Weighted cluster bounds for the mass-imbalanced Hubbard model on the kagome lattice at n = 4/9

Spin-½ electrons move on an infinite two-dimensional lattice with sites A, B and C in each cell. Each cell's bonds, with the far end's cell offset in brackets, are A–B, A–C, B–C, B–A(1,0), C–A(0,1), B–C(1,−1). Each site has four bonds.

  H = Σ_bonds [−t↑ T↑_ij − t↓ T↓_ij] + Σ_sites U d_i,

with T↑_ij = c†_i↑ c_j↑ + h.c., T↓_ij = c†_i↓ c_j↓ + h.c., n_i = n_i↑ + n_i↓ and d_i = n_i↑ n_i↓. Here t↑ = 1, t↓ = 0.5 and U = 4. There are n = 4/9 electrons per site, or 4/3 per cell, with any magnetization, and e is the ground-state energy per site. How well do clusters of 2 to 8 sites bound e from below?

Bounds are rounded outwards (lower ones down, upper ones up), and levels are rounded down unless marked “about”. Unless stated otherwise, gaps and percentages come from the printed numbers.

Single bonds. Sharing each site's terms equally among its bonds writes H as a sum of two-site operators h.
  6 per cell: h = −T↑_12 − 0.5 T↓_12 + (d_1 + d_2). With N = 0 to 4 electrons the lowest levels are 0, −1, 0.5 − 0.5√10 ≥ −1.0812, 0 and 2.
A bond holds N = 8/9 on average, and the cheapest mixture has N = 0 and 1, with weights 1/9 and 8/9, so e ≥ 2 × [1/9 × (0) + 8/9 × (−1)] ≥ −1.7778.

Upper bounds come from trial states. Uncorrelated sites, filled at random so as to minimize just the on-site terms, have energy 0. A Hartree–Fock state (local spins up to 0.12, a net spin of 0.12 per site) gives e ≤ −0.9028. Separate strips holding 8/9 of the bonds, in matrix-product states of bond dimension 50, give e ≤ −0.8607. A gap is the distance from a lower bound to −0.9028, relative to the energy 0.9028 gained over the uncorrelated sites.

Anderson's clusters. Averaging a ground state over the lattice's symmetries keeps its energy and gives equivalent terms equal means. All sites are equivalent. So if a cluster operator h has the same total coefficient, for each type of term, as one cell of H − μ Σ n_i, then 3e − (4/3)μ = ⟨h⟩, which is at least the lowest level λ of h over all sectors of particle number and Sᶻ. Each bound has its own best μ, and a cluster's means refer to a mixture of the lowest states of h with the right density. The table gives the lower bound on e when each total is shared equally, and when the shares are optimized. Sites are named by position, so B10 is site B of cell (1,0).
row | sites | shape | bonds | largest sector | equal weights | optimized | gap | seconds
(a) | A00 B00 C00 | triangle | 3 | 9 | −1.4445 | −1.4445 | 60% | <0.1
(b) | A00 B00 C00 A01 | triangle, one dangling site | 4 | 36 | −1.3400 | −1.2528 | 39% | 0.1
(c) | A01 B01 C01 C10 A11 | two triangles | 6 | 100 | −1.2304 | −1.1379 | 26% | 0.2
(d) | A01 B01 C01 A02 C10 A11 | two triangles, one dangling site | 7 | 400 | −1.2365 | −1.1041 | 22% | 1
(e) | A01 B01 C01 A10 B10 C10 A11 | three triangles | 9 | 1225 | −1.2064 | −1.0702 | 19% | 3
(f) | A01 B01 C01 A02 B02 C10 A11 C11 | two triangles, 6-ring | 10 | 4900 | −1.1901 | −1.0790 | 20% | 16
(g) | A01 B01 C01 A02 C10 A11 B11 C11 | three triangles, one dangling site | 10 | 4900 | −1.1821 | −1.0665 | 18% | 17
With equal weights (d) loses to some smaller cluster. Optimized, (c) with 5 sites beats every equal-weight row.

Number the sites as listed, from 1. Row (b) has bonds 12 13 23 34. Its optimized weights, at μ = −1.27, round to
  h = 0.65 T↓_12 − 3.05(T↓_13 + T↓_23)/2 − 0.6 T↓_34 − 0.92 T↑_12 − 2.95(T↑_13 + T↑_23)/2 − 2.13 T↑_34 + 4(d_1 + d_2)/2 + 6.59 d_3 + 1.41 d_4 + 1.03(n_1 + n_2)/2 + 2.43 n_3 + 0.35 n_4.
With 0, 1, 2, … electrons the lowest levels are about 0.00, −2.066, −2.065, −1.82, −0.96, 0.69, 3.83, 9.54, 19.62. The proved minimum gives e ≥ [−2.0665 − 1.27 × 4/3]/3 ≥ −1.2533. A separate certificate, not shown, has less rounded coefficients, and its own minimum over all particle numbers gives −1.2528.

Row (c) has bonds 12 13 23 24 25 45. Its optimized weights, at μ = −0.79, round to
  h = −3.49(T↓_12 + T↓_23 + T↓_24 + T↓_25)/4 + 0.49(T↓_13 + T↓_45)/2 − 5.62(T↑_12 + T↑_23 + T↑_24 + T↑_25)/4 − 0.38(T↑_13 + T↑_45)/2 + 5.03(d_1 + d_3 + d_4 + d_5)/4 + 6.97 d_2 + 0.28(n_1 + n_3 + n_4 + n_5)/4 + 2.09 n_2.
The levels are about 0.00, −2.03, −2.360, −2.361, −2.30, −1.74, −0.63, 0.80, 2.29, 6.78, 16.74. The proved minimum gives e ≥ [−2.3613 − 0.79 × 4/3]/3 ≥ −1.1383. A separate certificate with less rounded coefficients gives −1.1379.

Row (d) has bonds 12 13 23 25 26 34 56. Its optimized weights, at μ = −0.99, round to
  h = −0.33 T↓_12 + 0.16 T↓_13 − 1.42 T↓_23 − 1.12(T↓_25 + T↓_26)/2 − 0.46 T↓_34 + 0.17 T↓_56 − 0.99 T↑_12 − 0.24 T↑_13 − 1.77 T↑_23 − 2.39(T↑_25 + T↑_26)/2 − 0.75 T↑_34 + 0.14 T↑_56 + 1.08 d_1 + 6.57 d_2 + 2.94 d_3 + 0.29 d_4 + 1.12(d_5 + d_6)/2 − 0.11 n_1 + 1.69 n_2 + 0.85 n_3 + 0.32 n_4 + 0.22(n_5 + n_6)/2.
The levels are about 0.00, −1.81, −1.992, −1.992, −1.989, −1.86, −1.51, −0.98, −0.10, 1.17, 3.51, 8.66, 17.94. The proved minimum gives e ≥ [−1.9924 − 0.99 × 4/3]/3 ≥ −1.1042. A separate certificate with less rounded coefficients gives −1.1041.

Row (e) has bonds 12 13 23 26 27 45 46 56 67. In its certificate, at μ = −1.05, h is the sum over rows of the coefficient times the average of the operators.
operators | equal share | mean at equal shares (uncertified) | optimized coefficient, rounded
T↑_ij, total −6:
  T↑_12, T↑_23, T↑_46, T↑_56 | 4/9 | 0.56 | −3.36
  T↑_13, T↑_45 | 2/9 | 0.58 | 0.35
  T↑_26 | 1/9 | 0.31 | −1.85
  T↑_27, T↑_67 | 2/9 | 0.36 | −1.14
T↓_ij, total −3:
  T↓_12, T↓_23, T↓_46, T↓_56 | 4/9 | 0.29 | −1.44
  T↓_13, T↓_45 | 2/9 | 0.21 | 0.11
  T↓_26 | 1/9 | 0.43 | −1.65
  T↓_27, T↓_67 | 2/9 | 0.42 | −0.02
d_i, total 12:
  d_1, d_3, d_4, d_5 | 4/7 | 0.01 | 1.21
  d_2, d_6 | 2/7 | 0.05 | 9.57
  d_7 | 1/7 | 0.01 | 1.22
n_i, total 3.15:
  n_1, n_3, n_4, n_5 | 4/7 | 0.40 | 0.69
  n_2, n_6 | 2/7 | 0.58 | 2.64
  n_7 | 1/7 | 0.34 | −0.18
The levels are about 0.00, −1.67, −1.809, −1.812, −1.812, −1.805, −1.70, −1.34, −0.98, −0.57, 0.33, 1.54, 3.96, 10.16, 18.30. The proved minimum gives e ≥ [−1.8124 − 1.05 × 4/3]/3 = −1.0708. A separate certificate with less rounded coefficients gives −1.0702. Equal weights let ⟨T↑_13⟩ exceed ⟨T↑_26⟩ by 0.27, and the optimum brings both to about 0.44.

Reweighting (e) gains 0.1362, or 45% of its gap at equal weights. By the unrounded bounds of separate runs, reweighting only T↑_ij gives 23% of that gain, only n_i gives 16%, only d_i gives 14% and only T↓_ij gives 7%. Reweighting all but T↑_ij gives 26%, all but n_i gives 57%, all but d_i gives 83% and all but T↓_ij gives 61%.

The gap 0.1674 of (e) splits among the terms of H by the difference of their uncertified means:
term | coefficient per site | mean in the bound | in the best trial state | part of the gap
T↑_ij | −2 | 0.4448 | 0.4338 | 0.022
T↓_ij | −1 | 0.2396 | 0.1703 | 0.069
d_i | 4 | 0.0147 | 0.0338 | 0.076

Result: −1.0665 ≤ e ≤ −0.9028, a gap of 18%. The lower bound comes from row (g), by a separate certificate that is not shown.